Ground-state energy in 4 dimensions of matter with the Riesz repulsion 1/r⁸

Identical classical particles lie in 4 dimensions at mean density 1, with the pair energy v(r) = 1/r⁸. Bound e₀, the infimum of the energy per particle e over all periodic configurations, with any cell and any number of particles in it.

Bounds are rounded outwards (lower ones down, upper ones up). Gaps come from the printed bounds, and shares of the slack are rounded so that they add up.

The potential is a mixture of Gaussians, v = ∫ exp(−τr²) dμ with dμ = τ³ dτ/Γ(4). Each is positive and has a positive transform, so it contributes at least the larger of 0 and [(π/τ)² − 1]/2. So split v at τ = π into the narrow part s = Γ(4, πr²)/(Γ(4) r⁸) and the wide part w, with ŵ(k) = ∫₀^π (π/τ)² exp(−π²k²/τ) dμ. Poisson summation gives
e = b + ½ Σ n s(r) + ½ Σ m ŵ(k),
where n is the mean number of partners at distance r, m ≥ 0 is the Bragg intensity at |k| > 0 (1 for each reciprocal vector of a lattice), and transforms use exp(−2πik·x). Both sums are nonnegative, as in Onsager's argument, so e₀ ≥ b = [ŵ(0) − w(0)]/2 ≈ (8.11742 − 4.05871)/2, which rounds down to 2.02935.

Crystals, with both sums taken over all shells and their tails bounded:
crystal | first two r (n) | ½ Σ n s | first two k (m) | ½ Σ m ŵ | e, at most
D₄ | 1.189 (24), 1.682 (24) | 1.0605 | 1.189 (24), 1.682 (24) | 0.3253 | 3.4152
A₄ | 1.156 (20), 1.636 (30) | 1.2442 | 1.094 (10), 1.34 (20) | 0.3674 | 3.6410
A₄* | 1.094 (10), 1.34 (20) | 1.35902 | 1.156 (20), 1.636 (30) | 0.36004 | 3.7485
ℤ⁴ | 1 (8), 1.414 (24) | 2.5611 | 1 (8), 1.414 (24) | 0.5323 | 5.1228

The sums can't both be small. For any radial Schwartz function g, Σ n g(r) − Σ m ĝ(k) = ĝ(0) − g(0), so g ≤ s and ĝ ≥ −ŵ give Cohn and Kumar's bound e₀ ≥ b + [ĝ(0) − g(0)]/2. One shell, the same in r and k, satisfies this identity for every cubic in x = πr² times e⁻ˣ if x² − 6x + 6 = 0 and n = m = eˣ/(x − 1). The larger root is x = 4.732, so r = 1.2273 and n = 30.42. A cubic can thus gain at most (30.42/2)(0.05919 + 0.01933), which rounds up to 1.20. With x = πr² and y = πk², the transform takes x, x², x³ times e⁻ˣ to 2 − y, 6 − 6y + y², 24 − 36y + 12y² − y³ times e⁻ʸ. So
g = (2.39 + 0.745x + 0.767x² − 0.155x³) e⁻ˣ has
ĝ = (4.762 + 0.233y − 1.093y² + 0.155y³) e⁻ʸ.
Interval arithmetic proves both inequalities for this pair, which gains 1.186: e₀ ≥ 3.21.

Optimized polynomials, verified in the same way. Gaps are relative to the upper bound. The shells (uncertified) are the first with a weight over 0.001 in the relaxed optimum, the cheapest n, m ≥ 0 that obey Poisson's formula to that degree. No configuration need have them.
degree | r (n) | k (m) | lower bound | gap | seconds
3 | 1.227 (30.4) | 1.227 (30.4) | 3.223 | 5.6% | 0.06
7 | 1.207 (26.9), 1.938 (101) | 1.207 (26.9), 1.938 (101) | 3.3301 | 2.5% | 0.1
11 | 1.204 (26.5), 1.904 (83.1) | 1.205 (26.5), 1.904 (83.1) | 3.3404 | 2.2% | 0.1
19 | 1.204 (26.4), 1.891 (76.1) | 1.204 (26.4), 1.891 (76.1) | 3.3436 | 2.1% | 0.2
31 | 1.204 (26.4), 1.89 (75.7) | 1.204 (26.4), 1.89 (75.7) | 3.3437 | 2.1% | 0.2
So 3.3437 ≤ e₀ ≤ 3.4152.

On the D₄ crystal, the slack n (s − g)/2 or m (ŵ + ĝ)/2 of the last g is shared as 6.3% at r = 1.189, 41.0% at r = 1.682, 6.7% at r = 2.06, 3.6% at k = 1.189, 35.2% at k = 1.682, 6.4% at k = 2.06 and 0.8% farther out.

With the g of degree 31, Σ n (s − g) is at most twice the gap of 0.0715 in any configuration at least as good as the best crystal here. For r ≤ 0.95, s − g ≥ 0.54, so a particle averages at most 0.27 partners there, where an ideal gas has 4.0.